Ground state of a quantum tree with five Dirichlet ends

The wires are BC, BE, CF, FG, FI, GJ, IL, AO, CO, GO, IO of length 1; AB, AD, FH, HK, HO of length 2. On each, the Hamiltonian is −d²/dx². At an end marked O, ψ = 0. At the vertices A to L, ψ is continuous and its outgoing slopes add up to zero. Bound the lowest level λ₁.

Bounds are rounded outwards (lower ones down, upper ones up), and the tabulated energies are rounded up. Gaps come from the printed bounds.

The total length is 21, and cutting AD, BE, GJ, HK or IL would isolate a part from O, so rearrangement onto an interval with one free end gives λ₁ ≥ π²/1764 ≥ 0.00559.

The torsion function w solves −w″ = 1. Its vertex values, named after the vertices, obey Σ(own − neighbour's)/ℓ = Σℓ/2, summed over a vertex's wires, of lengths ℓ:

4A − B − D = 5
−A + 5B − 2C − 2E = 4
−2B + 6C − 2F = 3
−A + D = 2
−2B + 2E = 1
−2C + 7F − 2G − H − 2I = 5
−2F + 6G − 2J = 3
−F + 3H − K = 6
−2F + 6I − 2L = 3
−2G + 2J = 1
−H + K = 2
−2I + 2L = 1

So (A, B, C, D, E, F, G, H, I, J, K, L) = (551, 743, 514, 811, 808, 604, 432, 822, 432, 497, 1082, 497)/130.

wire | ℓ | w, with x from the first end | maximum | ∫w | ∫w²
AB | 2 | 551/130 + 113x/65 − x²/2 | 5.750 at x = 113/65 | 10.62 | 56.8
AD | 2 | 551/130 + 2x − x²/2 | 6.238 at D | 11.14 | 62.8
BC | 1 | 743/130 − 82x/65 − x²/2 | 5.715 at B | 4.92 | 24.4
BE | 1 | 743/130 + x − x²/2 | 6.215 at E | 6.05 | 36.6
CF | 1 | 257/65 + 31x/26 − x²/2 | 4.646 at F | 4.38 | 19.3
FG | 1 | 302/65 − 107x/130 − x²/2 | 4.646 at F | 4.07 | 16.7
FH | 2 | 302/65 + 239x/130 − x²/2 | 6.336 at x = 239/130 | 11.64 | 68.2
FI | 1 | 302/65 − 107x/130 − x²/2 | 4.646 at F | 4.07 | 16.7
GJ | 1 | 216/65 + x − x²/2 | 3.823 at J | 3.66 | 13.4
HK | 2 | 411/65 + 2x − x²/2 | 8.323 at K | 15.31 | 118.0
IL | 1 | 216/65 + x − x²/2 | 3.823 at L | 3.66 | 13.4
AO | 1 | 551/130 − 243x/65 − x²/2 | 4.238 at A | 2.20 | 6.3
CO | 1 | 257/65 − 449x/130 − x²/2 | 3.954 at C | 2.06 | 5.5
GO | 1 | 216/65 − 367x/130 − x²/2 | 3.323 at G | 1.74 | 4.0
HO | 2 | 411/65 − 281x/130 − x²/2 | 6.323 at H | 6.99 | 31.1
IO | 1 | 216/65 − 367x/130 − x²/2 | 3.323 at I | 1.74 | 4.0

For a positive function, the least value of −w″/w is a lower bound (Barta), so λ₁ ≥ 1/max w ≥ 0.1201. As a trial state, w gives λ₁ ≤ ∫w/∫w² ≈ 94.25/497.2, at most 0.1896.

Grounding one more vertex (ψ = 0 there) gives a lowest level of at most λ₂. The new torsion function peaks at 8.157 for A, 180/23 for B, 67/9 for C, 8.254 for D, 8.045 for E, 6 for F, 7.602 for G, 6.068 for H, 7.602 for I, 8 for J, 6.157 for K and 8 for L. With F grounded it has A = 67/18, B = 25/6, C = 17/9, D = 103/18, E = 14/3, G = 1, H = 4, I = 1, J = 3/2, K = 6, L = 3/2 and peaks at K, so Barta gives λ₂ ≥ 0.166.

The energy of w is 94.25/497.2 ≈ 0.18956, and its variance is 21/497.2 − 0.18956² ≈ 0.00630. Temple's inequality needs λ₂ above that energy, so 0.166 is of no use with w. Each further step solves −v″ = w and replaces w by v. The table gives its energy and variance, and Temple's bound both with λ₂ ≥ 0.166 and with λ₂ ≥ 0.231, which an exact count of levels proves.

step | upper | variance | lower, with 0.166 | with 0.231 | smaller gap/upper | time so far
1 | 0.1896 | 0.00630 | no bound | 0.0374 | 80% | <1 ms
2 | 0.18223 | 0.000388 | no bound | 0.1742 | 4.4% | 3 ms
3 | 0.1805 | 0.00012 | no bound | 0.1781 | 1.3% | 5 ms
4 | 0.17976 | 5.44×10⁻⁵ | no bound | 0.1786 | 0.65% | 7 ms

With the bound on λ₂ at 1.29 times the last energy, this converges slowly. On a wire of length ℓ, a solution of energy k² is fixed by its end values, which allows an exact count. The number of levels below k² is Σ⌊kℓ/π⌋ plus the number of negative Gaussian pivots of the vertex matrix with diagonal Σ cot kℓ and off-diagonals −1/sin kℓ.

Here every kℓ is below π, so only the pivots count.

k | pivots, A to L | count
0.4228 | 4.00, 4.88, 5.45, 0.389, 0.544, 5.75, 5.63, 2.29, 5.25, 1.09, 0.048, 0.0060 | 0
0.4229 | 3.99, 4.88, 5.45, 0.389, 0.544, 5.74, 5.63, 2.29, 5.25, 1.09, 0.047, −0.0089 | 1

The count alone gives 0.178759 ≤ λ₁ ≤ 0.178845.